25 particles with the Gaussian core exp(−2r²) in a periodic 2D cell

25 identical classical particles lie in a periodic cell of area 25, which is a rhombus with cos γ = 1/4. They and their images interact by v(r) = exp(−2r²). Enclose e₀, the least value of the energy per particle e.

Bounds, including those on the frustration, are rounded outwards (lower ones down, upper ones up). Gaps come from the printed bounds.

The edges are 5.081, 5.081, and the wave exp(2πik·x) with indices (n₁ n₂) has k² = q/48.412, where q = 2n₁² + 2n₂² − n₁n₂. Take Ewald's split v = s + w with w = v and s = 0, as this Gaussian is wide, and let a hat denote the Fourier transform. Then e = b + ½ Σ s(r) + ½ Σ m ŵ(k). The first sum is over a particle's partners and images, averaged over particles, and the second over k ≠ 0, with m = |Σ exp(2πik·x)|²/625. The constant is b = [ŵ(0) − w(0)]/2 = 0.285398. Both sums are nonnegative, so e₀ ≥ 0.2853.

A Bravais lattice fits if its reciprocal basis has integer indices with determinant ±25. The best found are:
basis | q | first three r (partners) | ½ Σ m ŵ | e, at most
(5 0) (1 −5) | 50, 57 | 1.016 (2), 1.085 (2), 1.132 (2) | 0.017145 | 0.30255
(5 0) (3 5) | 50, 53 | 1.016 (2), 1.046 (2), 1.185 (2) | 0.01822 | 0.30362
(5 0) (0 5) | 50, 50 | 1.016 (4), 1.245 (2), 1.607 (2) | 0.019974 | 0.30538
(2 5) (5 0) | 48, 50 | 0.996 (2), 1.016 (2), 1.309 (2) | 0.02174 | 0.30714
None of 304 numerical descents beats the first.

Following Delsarte and Yudin, move a function g(x) = Σ g_k cos(2πk·x)/25 from the first sum to the second. Both stay nonnegative if g lies below s summed over images and g_k ≥ −ŵ(k), and the bound rises by [g₀ − g(0)]/2. Linear programs find g, and Taylor bounds on boxes prove the inequality. Gaps are relative to the 0.0172 between b and the upper bound. Unused waves have g_k = 0, so their ½ Σ m ŵ is dropped, which is listed for the best trial on the same scale. The relaxed (dual) optimum can give an unused wave an impossible m ≤ −0.002, and the first with k² < 5.5 is named.
q up to | waves | lower bound | gap | dropped | violated | seconds
12 | 22 | no gain | – | 100% | m(3 −2) = −0.032 | 0.04
32 | 58 | no gain | – | 100% | m(6 3) = −0.020 | 0.05
53 | 90 | 0.2911 | 67% | 44% | m(5 −2) = −0.045 | 0.4
108 | 180 | 0.30181 | 4.3% | under 0.1% | m(7 5) = −0.22 | 0.6
162 | 268 | 0.30223 | 1.9% | under 0.1% | m(8 −3) = −0.031 | 2.3
243 | 394 | 0.30229 | 1.5% | under 0.1% | m(8 −6) = −0.093 | 1.9
So 0.30229 ≤ e₀ ≤ 0.30255.

Some waves of the best certificate, with m averaged over those related by symmetry (uncertified; 0 means zero within the solvers' tolerance):
indices | number | q | k | ŵ | ŵ + g_k | m, relaxed | m, trial
(1 0) | 4 | 2 | 0.203 | 1.28 | 1.15 | 0 | 0
(1 1) | 2 | 3 | 0.249 | 1.16 | 1.03 | 0 | 0
(1 −1) | 2 | 5 | 0.321 | 0.944 | 0.830 | 0 | 0
(4 −1) | 4 | 38 | 0.886 | 0.0327 | 0.0108 | 0 | 0
(4 3) | 4 | 38 | 0.886 | 0.0327 | 0.0111 | 0 | 0
(3 −3) | 2 | 45 | 0.964 | 0.0160 | 0.0013 | 0 | 0
(5 1) | 4 | 47 | 0.985 | 0.0130 | 3.0×10⁻⁷ | 0 | 0
(4 −2) | 4 | 48 | 0.996 | 0.0118 | 0.00028 | 0 | 0
(4 4) | 2 | 48 | 0.996 | 0.0118 | 0 | 0.16 | 0
(5 2) | 4 | 48 | 0.996 | 0.0118 | 0 | 0.036 | 0
(5 0) | 4 | 50 | 1.016 | 0.00961 | 0 | 0.25 | 0.50
(5 3) | 4 | 53 | 1.046 | 0.00708 | 0 | 0.092 | 0
(5 −1) | 4 | 57 | 1.085 | 0.00471 | 0 | 0.57 | 0.50
(4 −3) | 4 | 62 | 1.132 | 0.00283 | 0 | 0.087 | 0
(5 4) | 4 | 62 | 1.132 | 0.00283 | 0 | 0.32 | 0.50
(5 −2) | 4 | 68 | 1.185 | 0.00153 | 0.00019 | 0 | 0
(6 1) | 4 | 68 | 1.185 | 0.00153 | 0 | 0.079 | 0
(6 2) | 4 | 68 | 1.185 | 0.00153 | 5.0×10⁻⁵ | 0 | 0
(6 0) | 4 | 72 | 1.220 | 0.00102 | 0.00040 | 0 | 0
(6 3) | 4 | 72 | 1.220 | 0.00102 | 0.0011 | 0 | 0
Over all waves, and from unrounded values, the trial's ½ Σ (ŵ + g_k) m is under 1% of the gap, and its pairs' s − g is the rest.

The infinite triangular crystal has e = 0.301194. This cell provably frustrates it, by between 0.0010 and 0.0014 per particle.